Raising a lower bound with batches of operators: the out-of-plane π and unpaired electrons of the triplet [N]C(O)=C=O with its C2–C4 bond stretched to 1.60 Å

The triplet C₂HNO₂ (SMILES [N]C(O)=C=O, with its heavy atoms numbered from the left), with its C2–C4 bond stretched from 1.36 to 1.60 Å. It lies in the xy plane. Bond lengths in Å: N–C2 1.29; C4–O5 1.17. We keep 8 electrons in 6 atom-centred combinations of ROHF/6-31G orbitals of the triplet, and freeze the other 28. They are 1 = pz(C4), 2 = pz(O5), 3 = pz(O3), 4 = pz(N), 5 = pz(C2), 6 = p(N).

Let a_p and b_p remove an up and a down electron from orbital p, and E_pq = a_p†a_q + b_p†b_q. Then H = Σ h_pq E_pq + ½ Σ (pq|rs) (E_pq E_rs − δ_qr E_ps) is defined by these rounded integrals, with h_pq = h_qp and (pq|rs) = (qp|rs) = (rs|pq). Any others are set to zero. That can drop small repulsion integrals, apart from their mean field, which we add to h. With that and the rounding, this H is only a model of the active space. Energies are in millihartree.
h11 = −2315, h22 = −2382, h33 = −2609, h44 = −2488, h55 = −2553, h66 = −2556, h12 = −171, h13 = 3, h14 = −8, h15 = −67, h23 = −2, h24 = 3, h25 = 5, h34 = −1, h35 = −108, h45 = −131
(11|11) = 616, (11|22) = 365, (11|33) = 200, (11|44) = 206, (11|55) = 302, (11|66) = 223, (22|22) = 817, (22|33) = 140, (22|44) = 149, (22|55) = 187, (22|66) = 160, (33|33) = 797, (33|44) = 215, (33|55) = 338, (33|66) = 236, (44|44) = 710, (44|55) = 347, (44|66) = 602, (55|55) = 646, (55|66) = 343, (66|66) = 632
(12|12) = 4, (15|15) = 4, (16|16) = 3, (35|35) = 3, (36|36) = 2, (45|45) = 5, (46|46) = 33
(11|12) = 6, (11|13) = 4, (11|14) = 5, (11|15) = −6, (11|25) = −2, (11|35) = −3, (11|45) = −4, (22|13) = 2, (22|14) = 3, (22|15) = −6, (22|23) = −2, (22|24) = −4, (22|25) = 5, (33|12) = −3, (33|13) = 2, (33|15) = −4, (33|25) = 3, (33|34) = 6, (33|35) = −8, (33|45) = −5, (44|12) = −2, (44|14) = 7, (44|15) = −6, (44|24) = −3, (44|25) = 4, (44|34) = 6, (44|35) = −4, (44|45) = −9, (55|12) = −5, (55|14) = 2, (55|15) = −11, (55|25) = 9, (55|35) = −3, (55|45) = −8, (66|12) = −2, (66|14) = 6, (66|15) = −5, (66|24) = −3, (66|25) = 3, (66|34) = 5, (66|35) = −3, (66|45) = −7

E₀ is the lowest energy of this finite-basis H for 8 electrons with total spin 1. ⟨H⟩ is linear in the moments γ_pq = ⟨E_pq⟩ and Γ(pq|rs) = ⟨E_pq E_rs⟩ − δ_qr γ_ps, the spin-free one- and two-electron reduced density matrices (RDMs). As H is real, we can take the state to be real, with γ_pq = γ_qp and Γ(pq|rs) = Γ(rs|pq) = Γ(qp|sr). Minimizing ⟨H⟩ over all values of the moments that meet a chosen set of necessary conditions is a semidefinite program, and gives a lower bound (the variational 2-RDM method, or bootstrap).

Our operators are the excitations E_pq, the triplet excitations M_pq = √6 b_p†a_q, the singlet pairs S_pq = b_q a_p + b_p a_q, the triplet pairs T_pq = √6 a_q a_p, the hole pairs S† and T†, and c_p = √2 a_p and c†. The square roots only clear fractions. Averaging a state over all directions of its spin leaves γ and Γ unchanged, so we always do so, for trial states too. Then γ and Γ determine the averages of our operators' products.

The N-representability conditions that we impose are:
- Sum rules, two for the number of electrons and one for the total spin: Σ γ_pp = 8, Σ_r Γ(pq|rr) = 7γ_pq and Σ Γ(pq|qp) = −20.
- Box bounds: 0 ≤ γ_pp ≤ 2, 0 ≤ Γ(pp|qq) ≤ 4, and any other γ is within ±1 and Γ within ±2.
- ⟨A†A⟩ ≥ 0 for each single operator A above.
- The square O†O has ⟨O†O⟩ ≥ 0 for every real combination O of the operators in a chosen basis, so that their moment matrix ⟨A†B⟩ is positive semidefinite. It has a block for each type of operator, and the constant 1 counts as type E. Complete blocks give the P (S, T), Q (S†, T†) and G (E, M) conditions.

This H is small enough to diagonalize, so we do that first. To make a trial state, we take the main kets of the exact lowest state, and optimize and round their amplitudes. This trial state, which we don't normalize, gives an upper bound. In its kets, pq creates the singlet pair a_p†b_q† + a_q†b_p†, pp creates a_p†b_p†, and a lone p creates a_p†.
ψ = 50|22 33 45 1 6⟩ + 32|22 33 44 1 6⟩ − 28|11 33 45 2 6⟩ − 22|22 33 55 4 6⟩ − 20|11 33 44 2 6⟩ + 20|22 33 55 1 6⟩ + 16|22 33 44 5 6⟩ + 14|14 22 33 5 6⟩ − 14|22 34 55 1 6⟩ − 12|12 33 55 4 6⟩ − 11|11 22 33 4 6⟩ − 11|11 33 55 2 6⟩ + 10|22 35 44 1 6⟩ + 9|12 33 44 5 6⟩ + 8|11 34 55 2 6⟩ − 7|11 24 33 5 6⟩ − 6|11 35 44 2 6⟩ − 4|11 22 33 5 6⟩ − 4|11 33 55 4 6⟩ − 4|14 22 55 3 6⟩ + 4|22 33 46 1 5⟩ − 4|22 44 55 3 6⟩ − 3|11 22 35 4 6⟩ + 3|11 33 44 5 6⟩ + 2|11 24 55 3 6⟩ − 2|11 33 46 2 5⟩ − 2|12 44 55 3 6⟩ + 2|14 33 55 2 6⟩ − 2|15 33 44 2 6⟩ + 2|22 44 55 1 6⟩ − |11 44 55 2 6⟩
Its energy is U ≈ −12424.461, and its correlation energy, counted from the determinant of its most occupied natural orbitals, is 42. The orbitals hold 1.15, 1.72, 1.92, 1.18, 1.03 and 1.00 electrons. By the gap we mean U minus the lower bound, and by a gain or loss a rise or fall of the lower bound. We also solve with complete blocks beforehand, and use that bound and E₀ to judge our progress and decide when to stop.

We start with these operators in the basis:
Complete blocks: E, T
The bound is then −12483.3.

For a large molecule, one solve for each operator is too slow, so here we add batches of up to 8. A candidate is an operator or small group that would give its block a negative eigenvalue at the minimizer, and its square is that of the lowest eigenvector. In each round we shortlist up to 80 candidates, by cheap estimates that use ψ. Choices are made before rounding, and ties or very near ties are broken arbitrarily. Gains, losses and computed bounds follow from the rounded gaps, so a very small gain or loss shows as zero. Moments, matrix entries, weights and other diagnostics are each rounded from unrounded values, so they can disagree in the last digits, or show as zero when small. Numbers are computed in floating point unless they are called proved. Proved bounds are rounded outwards, and the windows between them come from the printed numbers, as do percentages. By the minimizer we mean the optimal moments, taken near their analytic centre if they aren't unique.

If a square averages to −v at the minimizer, forcing it up to zero should raise the bound by about kv²/2, where k is its stiffness. A new operator often gains more than that, since it allows other squares too. One extra solve gives the stiffness of every square: 1/k = gᵀ(∇²Φ)⁻¹g, where g is the gradient of that average with respect to the independent moments, and Φ = −μ Σ log det is the interior-point solver's barrier, summed over the blocks and scalar inequalities, at the central path's point with μ = gap/200.

Candidates can overlap, if they push the minimizer the same way. With C_ij = g_iᵀ(∇²Φ)⁻¹g_j, the overlap of two is C_ij/√(C_ii C_jj), and a batch's joint estimate is the maximum of w·v − wᵀCw/2 over weights w ≥ 0. We fill batches in several ways: by violation per operator, by estimate per operator, by whatever adds most to the joint estimate per operator, and by estimate within each of the two most promising blocks, if that gives a full batch that is new. To offset the factors √6, we divide the violations in blocks M, T and T† by 3 before comparing them. We then solve again for each batch and keep the best. The gains of single candidates and pairs are shown only for comparison, and the pairs are mostly those with the lowest and highest overlaps.

The dual solution is a certificate: it writes ⟨H⟩ as the bound plus nonnegative terms, such as weighted squares. A term's slack is its value in ψ, so the slacks add up to the gap and show where the bound, or ψ, falls short. In a tight certificate, an operator's square can therefore have a large weight only if the operator nearly annihilates ψ. A certificate's split into squares isn't unique, so squares that we quote in different places can come from different splits.

Round 1. The gap is 58.8.
Terms with most slack, taking at most one from each block: the square of E55 + 0.41 E33 − 0.29 E54 − 2.32 + … with weight 217 has 19.
The candidates in any of the batches:
add | lowest eigenvector of the enlarged matrix | eigenvalue −v | eigenvector's square in ψ | k | kv²/2 | gain
S11, S12, S22 | 0.7 S12 − 0.7 S11 − 0.2 S22 | −0.10 | 0.062 | 550 | 2.8 | 3.5
S44, S45, S55 | 0.6 S55 + 0.6 S44 − 0.5 S45 | −0.61 | 0.23 | 62 | 12 | 12.6
S12†, S22† | S22† + 0.3 S12† | −0.019 | 0.0003 | 8900 | 1.6 | 2.2
S44†, S45†, S55† | 0.7 S44† + 0.6 S55† + 0.4 S45† | −0.80 | 0.24 | 44 | 14 | 15.8
Some pairs of them:
one | other | overlap | gain from both
S11, S12, S22 | S44, S45, S55 | 0.07 | 21.7
S11, S12, S22 | S12†, S22† | 0.17 | 4.9
S44, S45, S55 | S12†, S22† | −0.07 | 15.0
S44, S45, S55 | S44†, S45†, S55† | 0.89 | 18.7
The batches:
filled by | candidates | sum of estimates | joint estimate | gain
most violated | S44†, S45†, S55†; S44, S45, S55; S12†, S22† | 27.6 | 16 | 21.7
highest estimates | S44†, S45†, S55†; S44, S45, S55; S12†, S22† | 27.6 | 16 | 21.7
best joint estimate | S44†, S45†, S55†; S12†, S22†; S11, S12, S22 | 18.4 | 17 | 20.6
We keep S44, S45, S55, S12†, S22†, S44†, S45† and S55†. To see why S44 and S45 go together, note that S44|22 33 44 1 6⟩ = S45|22 33 45 1 6⟩. These kets have amplitudes 32 and 50 in ψ, so they cancel in S44 − 0.64 S45. Its square averages to 0.19 in ψ, against 1.0 for S44 alone. The new certificate has S45 in the square of S45 − 0.87 S44 − 0.78 S55, with weight 10.

Round 2. The gap is 37.1.
Slack in each block or other part of the certificate, leaving out any that rounds to zero: single operators 0.6, E 32.6, S 1.5, S† 2.0, T 0.4.
Terms with most slack: the square of E11 + 0.58 E22 − 0.34 E15 − 2.07 + … with weight 163 has 13.
The off-diagonal moments that lower the minimizer's energy most, relative to ψ, are γ12 = 0.52 (0.48 in ψ; coefficient −342 in ⟨H⟩, counting every term with this moment), γ15 = 0.48 (0.40 in ψ; coefficient −134 in ⟨H⟩) and γ35 = 0.311 (0.279 in ψ; coefficient −216 in ⟨H⟩).
The candidates in any of the batches:
add | eigenvector | −v | in ψ | k | kv²/2 | gain
S11, S12 | 0.5 S11 + 0.5 S55 − 0.5 S45 − 0.4 S12 + … | −0.35 | 0.22 | 67 | 4.1 | 6.0
S11, S12, S15 | 0.6 S11 + 0.5 S55 − 0.4 S45 − 0.3 S12 + … | −0.46 | 0.15 | 67 | 7.1 | 8.4
S13 | 0.6 S45 − 0.6 S44 − 0.5 S55 + 0.1 S13 | −0.014 | 0.058 | 1200 | 0.1 | 0.2
S14 | 0.7 S45 − 0.6 S44 − 0.5 S55 − 0.09 S14 | −0.0037 | 0.063 | 1700 | <0.1 | 0.1
S34 | 0.7 S45 − 0.6 S44 − 0.5 S55 − 0.1 S34 | −0.011 | 0.055 | 1500 | 0.1 | 0.2
S35 | 0.6 S45 − 0.6 S55 − 0.5 S44 + 0.2 S35 | −0.055 | 0.087 | 490 | 0.7 | 1.0
S66 | 0.6 S45 − 0.5 S44 − 0.5 S55 − 0.4 S66 | −0.040 | 0.067 | 130 | 0.1 | 0.3
S11† | 0.6 S55† + 0.6 S11† + 0.4 S12† + 0.2 S45† + … | −0.16 | 0.22 | 78 | 1.0 | 1.8
S11†, S15† | 0.6 S55† + 0.6 S11† + 0.5 S15† + 0.1 S22† + … | −0.36 | 0.14 | 70 | 4.5 | 6.6
S14† | 0.7 S44† − 0.6 S14† − 0.4 S12† + 0.3 S22† + … | −0.068 | 0.053 | 190 | 0.4 | 0.7
S15† | 0.7 S55† − 0.5 S12† + 0.4 S15† + 0.2 S22† + … | −0.15 | 0.068 | 260 | 2.9 | 2.9
S23† | 0.8 S23† + 0.4 S55† + 0.4 S44† + 0.3 S45† + … | −0.053 | 0.045 | 240 | 0.3 | 0.5
S25† | 0.6 S25† − 0.6 S55† + 0.5 S12† − 0.3 S45† + … | −0.094 | 0.060 | 210 | 0.9 | 1.0
S33† | 0.7 S33† + 0.5 S44† + 0.3 S45† + 0.3 S55† + … | −0.076 | 0.060 | 100 | 0.3 | 1.3
S34† | 0.7 S34† − 0.7 S44† − 0.2 S55† − 0.2 S45† + … | −0.059 | 0.019 | 250 | 0.4 | 0.6
S35† | 0.7 S44† − 0.7 S35† − 0.3 S55† + 0.2 S45† + … | −0.14 | 0.013 | 84 | 0.8 | 1.3
S66† | 0.7 S66† + 0.5 S55† + 0.4 S44† + 0.3 S45† + … | −0.16 | 0.064 | 45 | 0.6 | 0.7
Some pairs of them:
one | other | overlap | gain from both
S11, S12 | S11†, S15† | 0.69 | 9.3
S11, S12, S15 | S11†, S15† | 0.74 | 10.7
S13 | S23† | −0.22 | 0.9
S11† | S14† | −0.01 | 2.6
The batches:
filled by | candidates | sum of estimates | joint estimate | gain
most violated | S11†, S15†; S11, S12; S66†; S35†; S25†; S33† | 11.2 | 7.4 | 13.1
highest estimates | S15†; S11, S12, S15; S11†; S25†; S35†; S35 | 13.4 | 8.5 | 13.1
best joint estimate | S15†; S11, S12, S15; S66†; S35; S33†; S35† | 12.4 | 10 | 13.6
block S only | S11, S12, S15; S35; S13; S66; S34; S14 | 8.1 | 7.8 | 11.2
block S† only | S15†; S11†; S25†; S35†; S66†; S34†; S14†; S23† | 7.3 | 5.1 | 10.2
We keep S11, S12, S15, S35, S15†, S33†, S35† and S66†.

Round 3. The gap is 23.52.
Slack by part: single operators 0.2, E 18.1, S 2.8, S† 2.0, T 0.4.
Terms with most slack: the square of E11 + 0.83 E55 + 0.74 E22 − 4.26 + … with weight 251 has 5; the square of S55 − 0.85 S45 + 0.57 S11 + 0.57 S44 + … with weight 15 has 2.8.
The candidates in any of the batches:
add | eigenvector | −v | in ψ | k | kv²/2 | gain
S13 | 0.6 S55 + 0.5 S11 − 0.4 S45 + 0.07 S13 + … | −0.0019 | 0.078 | 2800 | 0.01 | 0.01
S14 | 0.6 S55 − 0.6 S45 + 0.4 S44 − 0.3 S14 + … | −0.0074 | 0.076 | 250 | 0.01 | 0.02
S22 | 0.6 S11 − 0.6 S12 + 0.2 S22 + 0.2 S55 + … | −0.079 | 0.043 | 650 | 2.0 | 1.59
S23 | 0.6 S55 − 0.5 S45 + 0.3 S11 + 0.04 S23 + … | −0.0020 | 0.068 | 5800 | 0.01 | 0.04
S24 | 0.6 S55 + 0.5 S11 − 0.4 S45 + 0.1 S24 + … | −0.018 | 0.059 | 880 | 0.14 | 0.31
S25 | 0.6 S55 − 0.5 S15 + 0.4 S11 + 0.2 S25 + … | −0.021 | 0.064 | 820 | 0.18 | 0.28
S34 | 0.6 S45 − 0.5 S44 − 0.5 S55 − 0.2 S34 + … | −0.019 | 0.054 | 680 | 0.12 | 0.30
S66 | 0.6 S55 − 0.5 S45 + 0.3 S44 + 0.2 S66 + … | −0.0036 | 0.067 | 890 | 0.01 | 0.03
S11† | 0.6 S11† + 0.5 S22† + 0.5 S12† + 0.2 S15† + … | −0.054 | 0.016 | 430 | 0.63 | 1.49
S14† | 0.7 S55† − 0.6 S14† − 0.2 S33† + 0.2 S45† + … | −0.071 | 0.022 | 79 | 0.20 | 0.29
S23† | 0.8 S23† + 0.5 S44† + 0.2 S45† − 0.2 S35† + … | −0.036 | 0.025 | 230 | 0.15 | 0.33
S24† | 0.7 S24† − 0.4 S33† − 0.3 S45† − 0.3 S55† + … | −0.034 | 0.012 | 140 | 0.08 | 0.13
S25† | 0.6 S44† − 0.6 S25† + 0.3 S66† + 0.2 S45† + … | −0.030 | 0.013 | 120 | 0.05 | 0.16
T15†, T25†, T45† | 0.8 T45† + 0.5 T15† + 0.4 T25† | −0.15 | 0.042 | 120 | 1.4 | 1.32
Some pairs of them:
one | other | overlap | gain from both
S13 | S25 | 0.51 | 0.32
S14 | S14† | 0.57 | 0.30
S24 | S11† | 0.10 | 1.85
S24 | S24† | −0.47 | 0.66
The batches:
filled by | candidates | sum of estimates | joint estimate | gain
most violated | S22; S14†; S11†; S23†; S24†; S25†; S25; S34 | 3.41 | 3.6 | 7.05
highest estimates | S22; S11†; T15†, T25†, T45†; S14†; S25; S23† | 4.56 | 4.1 | 6.39
best joint estimate | S22; S11†; T15†, T25†, T45†; S24†; S24; S34 | 4.37 | 4.4 | 5.82
block S only | S22; S25; S24; S34; S23; S14; S66; S13 | 2.48 | 2.3 | 3.73
We keep S22, S25, S34, S11†, S14†, S23†, S24† and S25†. The new certificate has S22 in the square of S12 − 0.91 S11 − 0.33 S22 + 0.25 S15 + …, with weight 42.

Round 4. The gap is 16.47.
Terms with most slack: the square of E55 + 0.91 E11 + 0.8 E22 − 4.69 + … with weight 196 has 3.5; the square of T45 + 0.44 T14 + 0.26 T34 − 0.18 T24 + … with weight 20 has 1.5.
The candidates in any of the batches:
add | eigenvector | −v | in ψ | k | kv²/2 | gain
M15, M35, M45, M55 | 0.6 M35 + 0.5 M45 + 0.5 M55 + 0.2 M15 | −0.087 | 0.060 | 190 | 0.72 | 1.43
S13 | 0.6 S55 + 0.4 S11 − 0.4 S15 + 0.07 S13 + … | −0.0034 | 0.022 | 6300 | 0.04 | 0.10
S14, S24 | 0.6 S14 − 0.5 S15 + 0.4 S55 − 0.3 S24 + … | −0.043 | 0.030 | 210 | 0.19 | 0.29
S33 | 0.6 S55 − 0.4 S45 + 0.4 S12 + 0.04 S33 + … | −0.0052 | 0.020 | 10000 | 0.14 | 0.20
S13† | 0.7 S13† + 0.6 S22† + 0.3 S15† + 0.2 S55† + … | −0.015 | 0.0038 | 940 | 0.11 | 0.22
S34† | 0.7 S34† − 0.5 S55† + 0.2 S44† − 0.2 S15† + … | −0.012 | 0.0034 | 460 | 0.03 | 0.06
S46†, S56† | 0.9 S46† + 0.5 S56† | −0.053 | 0.027 | 900 | 1.3 | 1.78
T12†, T14† | T12† − 0.08 T14† | −0.0074 | 0.0028 | 8300 | 0.23 | 0.41
T12†, T15† | T12† + 0.2 T15† | −0.018 | 0.0090 | 3000 | 0.49 | 1.01
T15†, T35†, T45† | 0.7 T45† + 0.6 T35† + 0.3 T15† | −0.072 | 0.035 | 200 | 0.52 | 0.86
Some pairs of them:
one | other | overlap | gain from both
M15, M35, M45, M55 | T15†, T35†, T45† | 0.79 | 1.43
S13 | S13† | 0.35 | 0.29
S14, S24 | T12†, T14† | 0.01 | 0.68
S33 | S34† | −0.39 | 0.33
The batches:
filled by | candidates | sum of estimates | joint estimate | gain
most violated | S46†, S56†; S14, S24; S13†; S34†; S33; S13 | 1.81 | 1.6 | 2.57
highest estimates | S46†, S56†; T12†, T15†; M15, M35, M45, M55 | 2.51 | 2.5 | 4.21
best joint estimate | S46†, S56†; T15†, T35†, T45†; T12†, T14†; S33 | 2.19 | 2.9 | 4.00
We keep M15, M35, M45, M55, S46†, S56†, T12† and T15†. Note that M35|22 34 55 1 6⟩ = M55|22 33 45 1 6⟩. These kets have amplitudes −14 and 50 in ψ, so they cancel in M35 + 0.28 M55. Its square averages to 0.0035 in ψ, against 0.15 for M35 alone. The new certificate has M55 in the square of M35 + 0.47 M55 + 0.28 M45 + 0.14 M15, with weight 42, and its cross terms with M55 supply −16 of the coefficient −22 of Γ(15|55) in ⟨H⟩.

Round 5. The gap is 12.26.
Slack by part: E 6.0, M 0.6, S 1.4, S† 3.1, T 1.1, T† 0.1.
The candidates in any of the batches:
add | eigenvector | −v | in ψ | k | kv²/2 | gain
M34 | 0.6 M34 + 0.5 M55 + 0.5 M45 + 0.3 M35 + … | −0.013 | 0.049 | 660 | 0.06 | 0.09
M44 | 0.7 M45 + 0.6 M55 + 0.3 M15 + 0.2 M44 + … | −0.036 | 0.10 | 230 | 0.15 | 0.20
S23 | 0.7 S12 − 0.6 S11 − 0.2 S22 + 0.03 S23 + … | −0.0015 | 0.0076 | 44000 | 0.05 | 0.09
S33 | 0.6 S55 − 0.5 S45 + 0.3 S44 + 0.05 S33 + … | −0.0068 | 0.017 | 5000 | 0.12 | 0.21
S66 | 0.6 S66 + 0.5 S55 − 0.4 S45 + 0.3 S44 + … | −0.029 | 0.013 | 97 | 0.04 | 0.08
S13† | 0.7 S13† + 0.4 S23† + 0.3 S55† + 0.3 S22† + … | −0.0091 | 0.0013 | 1600 | 0.07 | 0.19
S16† | 0.6 S16† + 0.6 S56† + 0.5 S46† | −0.0091 | 0.015 | 1400 | 0.06 | 0.15
S26† | 0.8 S26† − 0.5 S56† − 0.4 S46† | −0.010 | 0.011 | 1800 | 0.09 | 0.16
S34† | 0.6 S34† + 0.4 S22† − 0.3 S55† − 0.3 S35† + … | −0.0055 | 0.0023 | 1200 | 0.02 | 0.05
S36† | 0.7 S46† − 0.7 S36† + 0.2 S56† | −0.0042 | 0.016 | 1700 | 0.01 | 0.03
T23† | T23† − 0.2 T15† + 0.07 T12† | −0.0043 | 0.0013 | 3600 | 0.03 | 0.06
T45† | 0.9 T45† + 0.3 T15† + 0.05 T12† | −0.025 | 0.057 | 340 | 0.11 | 0.13
Some pairs of them:
one | other | overlap | gain from both
M34 | S34† | 0.41 | 0.15
M44 | T45† | 0.85 | 0.20
S33 | S66 | 0.08 | 0.29
S33 | S34† | −0.24 | 0.29
The batches:
filled by | candidates | sum of estimates | joint estimate | gain
most violated | S66; M44; S26†; S13†; S16†; T45†; S33; S34† | 0.66 | 0.49 | 0.82
highest estimates | M44; S33; T45†; S26†; S13†; M34; S16†; S23 | 0.71 | 0.48 | 0.79
best joint estimate | M44; S26†; S33; S13†; T23†; S66; S36†; S23 | 0.56 | 0.57 | 0.99
We keep M44, S23, S33, S66, S13†, S26†, S36† and T23†. The new certificate has M44 in the square of M55 + 0.85 M45 + 0.78 M35 + 0.25 M44 + …, with weight 6.5, and its cross terms with M44 supply −8.1 of the coefficient −18 of Γ(44|45) in ⟨H⟩.

Round 6. The gap is 11.27.
Terms with most slack: the square of E55 + 0.75 E11 + 0.75 E33 − 4.47 + … with weight 231 has 1.7; the square of S46† + 0.57 S56† − 0.17 S36† − 0.13 S26† with weight 43 has 1.5.
The candidates in any of the batches:
add | eigenvector | −v | in ψ | k | kv²/2 | gain
M23, M43, M53 | 0.6 M45 + 0.5 M55 − 0.4 M35 + 0.3 M15 + … | −0.026 | 0.078 | 390 | 0.13 | 0.25
M24, M54 | 0.7 M54 + 0.5 M44 − 0.5 M24 − 0.1 M35 + … | −0.049 | 0.049 | 120 | 0.14 | 0.21
M25 | 0.6 M45 − 0.6 M25 + 0.5 M55 + 0.2 M44 + … | −0.019 | 0.078 | 110 | 0.02 | 0.03
M31, M32 | 0.5 M55 + 0.5 M45 + 0.4 M31 − 0.3 M35 + … | −0.018 | 0.071 | 450 | 0.07 | 0.12
M41, M51, M52 | 0.6 M45 + 0.6 M55 − 0.3 M51 + 0.3 M15 + … | −0.033 | 0.069 | 530 | 0.29 | 0.44
S13 | 0.6 S55 − 0.4 S15 + 0.3 S11 + 0.1 S13 + … | −0.0058 | 0.0082 | 4100 | 0.07 | 0.17
S13, S14, S24 | 0.5 S14 − 0.5 S15 + 0.4 S55 − 0.3 S24 + … | −0.018 | 0.012 | 240 | 0.04 | 0.21
S16† | 0.8 S16† + 0.5 S56† + 0.3 S46† − 0.2 S36† + … | −0.0056 | 0.0091 | 1200 | 0.02 | 0.04
S34† | 0.7 S34† − 0.5 S44† + 0.3 S25† − 0.3 S11† + … | −0.0040 | 0.0057 | 1700 | 0.01 | 0.04
T13† | 0.7 T13† + 0.7 T23† + 0.1 T15† − 0.04 T12† | −0.0042 | 0.00049 | 2700 | 0.02 | 0.05
Some pairs of them:
one | other | overlap | gain from both
M24, M54 | M25 | 0.90 | 0.25
M31, M32 | M41, M51, M52 | 0.71 | 0.46
M31, M32 | S13 | −0.17 | 0.32
S13 | T13† | 0.00 | 0.24
The batches:
filled by | candidates | sum of estimates | joint estimate | gain
most violated | M24, M54; M25; S13, S14, S24; S16†; S34† | 0.23 | 0.20 | 0.78
highest estimates | M41, M51, M52; M24, M54; S13; M31, M32 | 0.57 | 0.46 | 0.93
best joint estimate | M41, M51, M52; S13; T13†; M24, M54; S16† | 0.54 | 0.54 | 1.12
block M only | M41, M51, M52; M24, M54; M23, M43, M53 | 0.56 | 0.35 | 1.22
We keep M23, M24, M41, M43, M51, M52, M53 and M54. The operator M53 + 1.1 M43 puts an electron into the bonding combination of pz(C2) and pz(N), φ5 + 1.1φ4 (where φ_p is orbital p), which already holds 1.85 electrons. So its square averages to only 1.0 in ψ, against 2.8 for M53 alone.

Round 7. The gap is 10.05.
The candidates in any of the batches:
add | eigenvector | −v | in ψ | k | kv²/2 | gain
M11, M21 | 0.6 M21 − 0.5 M45 + 0.4 M11 + 0.2 M44 + … | −0.022 | 0.025 | 700 | 0.17 | 0.24
M14 | 0.5 M54 + 0.4 M14 − 0.4 M45 + 0.4 M24 + … | −0.019 | 0.025 | 760 | 0.14 | 0.24
M22 | 0.7 M45 − 0.3 M44 + 0.3 M24 + 0.1 M22 + … | −0.0055 | 0.035 | 4400 | 0.07 | 0.17
M32 | 0.6 M32 − 0.5 M44 + 0.4 M45 + 0.4 M24 + … | −0.0061 | 0.035 | 950 | 0.02 | 0.05
M33 | 0.7 M33 + 0.4 M44 + 0.3 M55 + 0.3 M54 + … | −0.0072 | 0.032 | 640 | 0.02 | 0.10
M34 | 0.7 M34 + 0.5 M35 + 0.3 M55 + 0.2 M54 + … | −0.021 | 0.0083 | 400 | 0.09 | 0.15
M42 | 0.8 M45 − 0.3 M41 − 0.2 M44 + 0.2 M42 + … | −0.016 | 0.035 | 1800 | 0.23 | 0.46
S13 | 0.7 S55 − 0.5 S15 − 0.4 S35 + 0.2 S13 + … | −0.0090 | 0.0068 | 3100 | 0.13 | 0.14
S14, S24 | 0.7 S55 − 0.5 S14 − 0.3 S35 + 0.3 S24 + … | −0.012 | 0.014 | 2100 | 0.15 | 0.26
S16† | 0.8 S16† + 0.4 S56† + 0.3 S26† + 0.2 S46† + … | −0.017 | 0.0054 | 1600 | 0.23 | 0.34
S34† | 0.7 S34† − 0.5 S35† − 0.4 S44† + 0.2 S33† + … | −0.010 | 0.0009 | 1300 | 0.07 | 0.13
T13† | 0.7 T13† + 0.6 T23† − 0.3 T12† + 0.1 T15† | −0.0057 | 0.00053 | 2500 | 0.04 | 0.09
T25† | 0.7 T23† + 0.6 T25† + 0.3 T15† + 0.07 T12† | −0.0074 | 0.0011 | 2400 | 0.07 | 0.12
Some pairs of them:
one | other | overlap | gain from both
M33 | M34 | 0.69 | 0.20
M33 | M42 | −0.15 | 0.58
M34 | S34† | 0.78 | 0.23
M42 | S13 | 0.12 | 0.54
The batches:
filled by | candidates | sum of estimates | joint estimate | gain
most violated | S16†; S34†; S13; M34; S14, S24; M14; M42 | 1.04 | 0.87 | 1.88
highest estimates | S16†; M42; M14; S13; M34; S14, S24; M22 | 1.04 | 0.88 | 1.82
best joint estimate | S16†; M42; M34; S14, S24; T13†; T25†; M14 | 0.95 | 0.95 | 1.84
block M only | M42; M14; M34; M11, M21; M22; M32; M33 | 0.74 | 0.50 | 1.14
We keep M14, M34, M42, S13, S14, S24, S16† and S34†.

With 56 operators added, the bound is −12432.63 and the gap is 8.17. We stop here, because little is left to gain in this way.

To judge what completing one block would gain, we can add up kv²/2 over the negative eigenvectors that it would have at the last minimizer:
block | lowest eigenvalue | Σ kv²/2 | gain
M | −0.017 | 0.35 | 0.83
S | 0 | 0 | 0.00
T† | −0.0069 | 0.09 | 0.40
Completing every block, which gives all of P, Q and G, would leave a gap of 7.16. Adding the T1 and T2 conditions as well, ⟨O†O + OO†⟩ ≥ 0 for every cubic O, would leave 1.253.

The sum-of-squares certificate for the conditions that we chose, rounded to rational numbers and verified in exact arithmetic, proves E₀ ≥ −12432.63. These are some of its main squares:
weight | operator | slack
181 | E11 + 0.73 E55 + 0.71 E33 − 4.33 + … | 1.2
77 | E55 + 0.58 E33 + 0.4 E35 − 2.98 + … | 0.2
45 | S12 − 0.91 S11 − 0.33 S22 + 0.26 S15 + … | 0.6
36 | S55† + 0.48 S35† − 0.41 S14† + 0.4 S15† + … | 0.2
24 | M45 − 0.72 M54 + 0.54 M55 − 0.47 M44 + … | 1.5
22 | S55 − 0.57 S14 − 0.54 S35 − 0.31 S15 + … | 0.4
Note that M45|22 33 55 1 6⟩ = −M55|22 33 45 1 6⟩. These kets have amplitudes 20 and 50 in ψ, so they cancel in M45 + 0.4 M55. Its square averages to 0.35 in ψ, against 0.87 for M45 alone.

With the trial state, we have proved −12432.63 ≤ E₀ ≤ −12424.46, a window of 8.17, or 19% of ψ's correlation energy. Our earlier diagonalization gave E₀ ≈ −12425.43, so the lower bound is off by 7.20 and the upper by 0.97.